Free energy of the spin-½ XY antiferromagnet on the fluorite net with two types of bond at T = 3

The infinite fluorite net has sites A, B and C in each cell (x,y,z). With a bare letter meaning cell 0, the bonds of type 1 are the translates of A–B, A–B(−1,0,0), A–B(0,−1,0), B–C, B–C(−1,0,0) and B–C(0,−1,0); those of type 2 are the translates of A–B(0,0,−1) and B–C(0,0,−1). Each site has Pauli matrices X, Y, Z, and H is the sum of XᵢXⱼ + YᵢYⱼ over bonds of type 1 and (1/2) XᵢXⱼ + (1/2) YᵢYⱼ over bonds of type 2. Bound f = −T ln tr e^(−H/T) per site.

Bounds are rounded outwards (lower ones down, upper ones up). Gaps and their scale Δ come from the printed numbers, and Δ is rounded up.

Cover the lattice with copies of a tile of N sites. The product of their Gibbs states gives Nf ≤ −T ln tr e^(−H_tile/T) + ⟨cut bonds⟩ (Gibbs–Bogoliubov).

The tile 1 = A, 2 = B, 3 = C has these levels, with Sᶻ = ΣZᵢ/2.
Sᶻ = ±1/2: on ↑↑↓, ↑↓↑, ↓↑↑, [0, 2, 0; 2, 0, 2; 0, 2, 0] gives −2√2, 0, 2√2
Sᶻ = ±3/2: 0
The trace is 2e^(0.9428) + 4 + 2e^(−0.943) ≈ 9.913, and the cut bonds average zero, so f ≤ −2.2938.

The tile 1 = A, 2 = B, 3 = C, 4 = A(0,1,0), 5 = B(0,1,0), 6 = C(0,1,0), repeated by (1,0,0), (0,2,0) and (0,0,1), has these levels.
Sᶻ = 0: the characteristic polynomial has the factor E⁴ − 68E² + 576, and the levels are −7.621, −6, −2√5, −4, −3.149, −2, 0 (×8), 2, 3.149, 4, 2√5, 6, 7.621
Sᶻ = ±1: the characteristic polynomial has the factor E⁶ − 68E⁴ + 960E² − 3072, and the levels are −7.074, −2√5, −3.656, −2.143, −2 (×2), 0 (×3), 2 (×2), 2.143, 3.656, 2√5, 7.074
Sᶻ = ±2: on ↑↑↑↑↑↓, ↑↑↑↑↓↑, ↑↑↑↓↑↑, ↑↑↓↑↑↑, ↑↓↑↑↑↑, ↓↑↑↑↑↑, [0, 2, 0, 0, 0, 0; 2, 0, 2, 2, 0, 0; 0, 2, 0, 0, 2, 0; 0, 2, 0, 0, 2, 0; 0, 0, 2, 2, 0, 2; 0, 0, 0, 0, 2, 0] gives −2√5, −2, 0 (×2), 2, 2√5
Sᶻ = ±3: 0
With them unrounded, the trace is e^(2.54) + 2e^(2.36) + e^(2) + 5e^(1.49) + e^(4/3) + … ≈ 121.86, so f ≤ −2.4014.

These are the bounds from the tiles found to keep the most squared coupling, with times that leave out that search.
N | bonds kept | f ≤ | time
3 | 2 of 8 | −2.2938 | <0.01 s
6 | 6 of 16 | −2.4014 | <0.01 s
9 | 11 of 24 | −2.4740 | 0.03 s
12 | 16 of 32 | −2.5083 | 1 s

Now order the sites by z, then y, then x, then letter. Give each a shield, a few earlier sites, and let h be its bonds to earlier sites. By strong subadditivity, f is at least the mean over sites of ⟨h⟩ − T[S(site and shield) − S(shield)]. Each term alone is at least −T ln λmax(R), where R is e^(−h/T) traced over the site.
A has the earlier neighbours B(−1,0,0), B(0,−1,0), B(0,0,−1), and R has eigenvalues 2.056 (×2), 2.357 (×2), 2.543 (×2), 3.216 (×2). Its shield then grows by C(−1,0,0), C(0,−1,0).
B has the earlier neighbours A, C(−1,0,0), C(0,−1,0), C(0,0,−1), and R has eigenvalues 2.058 (×2), 2.291 (×4), 2.524 (×2), 2.637 (×2), 2.813 (×2), 3.287, 4.038 (×2), 4.435. Its shield then grows by B(1,−1,0).
C has the earlier neighbour B, and R = 2.231. Its shield then grows by C(1,−1,0), C(0,1,−1), C(1,0,−1), B(2,−1,0).
So −ln(3.216 × 4.435 × 2.231) gives f ≥ −3.47. The Markov entropy decomposition instead minimizes that mean over density matrices that agree wherever their images under H's symmetries overlap, with shields grown to k sites. Its gap to the best tiling's f ≤ −2.5083 is given relative to Δ = 0.925, the most that the best lower bound lets f lie below −T ln 2.
k | unknown averages | f ≥ | gap/Δ | time
1 | 59 | −3.2327 | 78% | 0.3 s
2 | 61 | −3.1501 | 69% | 0.2 s
3 | 76 | −3.1047 | 64% | 0.3 s
4 | 163 | −3.0507 | 59% | 0.6 s
5 | 644 | −3.0036 | 54% | 3 s

These are some uncertified averages in the density matrices that attain those bounds, with a dash where none of them holds the sites.
average | k = 1 | k = 2 | k = 5
⟨XX⟩ on A, B | −0.445 | −0.427 | −0.402
⟨XX⟩ on A, B(0,0,−1) | −0.422 | −0.411 | −0.371
⟨XX⟩ on B(−1,0,0), B(0,−1,0) | 0.558 | 0.556 | 0.348
⟨XX⟩ on B(−1,0,0), B(0,0,−1) | 0.570 | 0.571 | 0.479
⟨XX⟩ on A, C(−1,0,0) | 0.544 | 0.486 | 0.309
⟨XX⟩ on A, C(0,0,−1) | 0.553 | 0.541 | 0.568
⟨XX⟩ on C(−1,0,0), C(0,−1,0) | 0.544 | 0.333 | 0.292
⟨XX⟩ on C(−1,0,0), C(0,0,−1) | 0.553 | 0.493 | 0.277
⟨XX⟩ on B, C(1,−1,0) | – | −0.523 | −0.452

With translations as the only lattice symmetry, k = 4 gives −3.0916. For comparison, the high-temperature series −T ln 2 − (13/6)T⁻¹ + (49/72)T⁻³ is no bound. It is set beside the bounds on f here.
T | k = 4 ≥ | tiles ≤ | series
12 | −8.552 | −8.428 | −8.498
6 | −4.638 | −4.379 | −4.517
3 | −3.051 | −2.508 | −2.776
3/2 | −2.708 | −1.804 | −2.283
3/4 | −2.727 | −1.618 | −1.796